Gap at charge neutrality of a Dirac cone in a hexagonal superlattice with plane group p6

In the infinite plane, H = σ·p + U + mσz with p = −i∇ and

U = −0.2 C₁ − 0.2 C₂ + 0.05 C₃
m = 0.5
C₁ = cos x + cos y + cos(x − y)
C₂ = cos(2x − y) + cos(x − 2y) + cos(x + y)
C₃ = cos(3x − 2y) + cos(2x + y) + cos(x − 3y)

The coordinates are the phases of the reciprocal basis vectors b₁ and b₂, the second anticlockwise of the first, and energies are in units of ħ|b₁| times the cone's velocity. Reciprocal vectors G = (h, j) have integer entries, and |G|² = h² + hj + j². Number the bands in order as …, −1, 1, …, continuing from the bare cones. Bound Δ = min E₁(k) − max E₋₁(k).

Bounds, including those on ‖W‖ and |k| below, are rounded outwards (lower ones down, upper ones up). Percentages and bounds on Δ come from the printed numbers.

Subdivision bounds the two entries of W = U + mσz: −0.56 ≤ 0.5 − 0.2 C₁ − 0.2 C₂ + 0.05 C₃ ≤ 0.92 and −1.56 ≤ −0.5 − 0.2 C₁ − 0.2 C₂ + 0.05 C₃ ≤ −0.08. So ‖W‖ ≤ 1.56.

H has no lowest level, so a truncated matrix A gives no bound by itself. In the window |E| < 0.75, and for |k| ≤ 0.578, an omitted wave keeps a margin d = |G| − 0.578 − 1.56 − 0.75. If every d is positive, the omitted block of H − E has an inverse between ±1/d, even while W is being switched on. So by the Schur complement, with N states kept, bands −1 and 1 lie between levels N/2 and N/2 + 1 of A − R and the same levels of A + R, where R = Σ W|p⟩⟨p|W/d over the omitted states. A bound counts only if it falls inside the window. Where a coarse search puts the edges:

states | least d | E₋₁ at Γ, in A | certified | E₁ at Γ, in A | certified
14 | (√3 − 0.578) − 2.31 ≈ −1.16 | −0.4595 | no bound | 0.4214 | no bound
38 | (√7 − 0.578) − 2.31 ≈ −0.24 | −0.4521 | no bound | 0.3631 | no bound
86 | (√13 − 0.578) − 2.31 ≈ 0.72 | −0.45004 | [−0.45048, −0.44956] | 0.35916 | [0.35888, 0.35942]

In A, E₋₁ is too low with 14 or 38 states, and E₁ is too high with 14 or 38 states. The lattice's symmetries, with the spin turned to match, leave 1/6 of the zone, a triangle with corners Γ = (0, 0), K′ = (2/3, −1/3) and K = (1/3, 1/3).

k | bare cones | E₋₁ | E₁
Γ | 0, 0 | [−0.451, −0.449] | [0.358, 0.360]
(1/2, 0) | −0.50, 0.50 | [−0.616, −0.612] | [0.441, 0.445]
K′ | −0.58, 0.58 | [−0.649, −0.645] | [0.450, 0.455]

A is affine in k. On a triangle, the top Ritz value of A + R in the centre's states up to band −1 is convex, and so greatest at a corner. Six triangles give E₋₁ ≤ −0.445:

corners | top Ritz value there
Γ, (1/12, −1/24), (1/12, 1/12) | −0.445, −0.452, −0.461
(1/12, −1/24), (1/6, −1/12), (1/12, 1/12) | −0.452, −0.464, −0.461
(1/12, 1/12), (1/6, −1/12), (1/6, 1/6) | −0.466, −0.453, −0.508
(1/6, −1/12), (1/3, −1/6), (1/6, 1/6) | −0.460, −0.507, −0.495
(1/6, 1/6), (1/3, −1/6), K | −0.514, −0.470, −0.613
(1/3, −1/6), K′, K | −0.497, −0.608, −0.573

For E₁, add to A − R a large multiple of the projector on the centre's states up to band −1. By its rank, the least eigenvalue is still at most the level that bounds E₁. That is concave, and so least at a corner. Six triangles give E₁ ≥ 0.355:

corners | least eigenvalue there
Γ, (1/12, −1/24), (1/12, 1/12) | 0.355, 0.360, 0.366
(1/12, −1/24), (1/6, −1/12), (1/12, 1/12) | 0.360, 0.369, 0.366
(1/12, 1/12), (1/6, −1/12), (1/6, 1/6) | 0.371, 0.359, 0.396
(1/6, −1/12), (1/3, −1/6), (1/6, 1/6) | 0.366, 0.396, 0.385
(1/6, 1/6), (1/3, −1/6), K | 0.401, 0.363, 0.423
(1/3, −1/6), K′, K | 0.387, 0.420, 0.392

Conversely, E₋₁ ≥ −0.45048 at Γ and E₁ ≤ 0.35942 there too, so Δ ≤ 0.80990. The slack is the distance to that, as a share of its size. Now bisect the worst cell repeatedly, each half keeping its parent's bound if that is better.

triangles | max E₋₁ ≤ | min E₁ ≥ | Δ ≥ | slack | time
6 + 6 | −0.4455 | 0.3553 | 0.8008 | 1.1% | 0.2 s
24 + 24 | −0.4495 | 0.3588 | 0.8083 | 0.20% | 0.8 s

So 0.8083 ≤ Δ ≤ 0.80990. Discarding the cells whose bounds rule them out puts the maximum within 0.073 of Γ and the minimum within 0.15 of Γ, up to symmetry.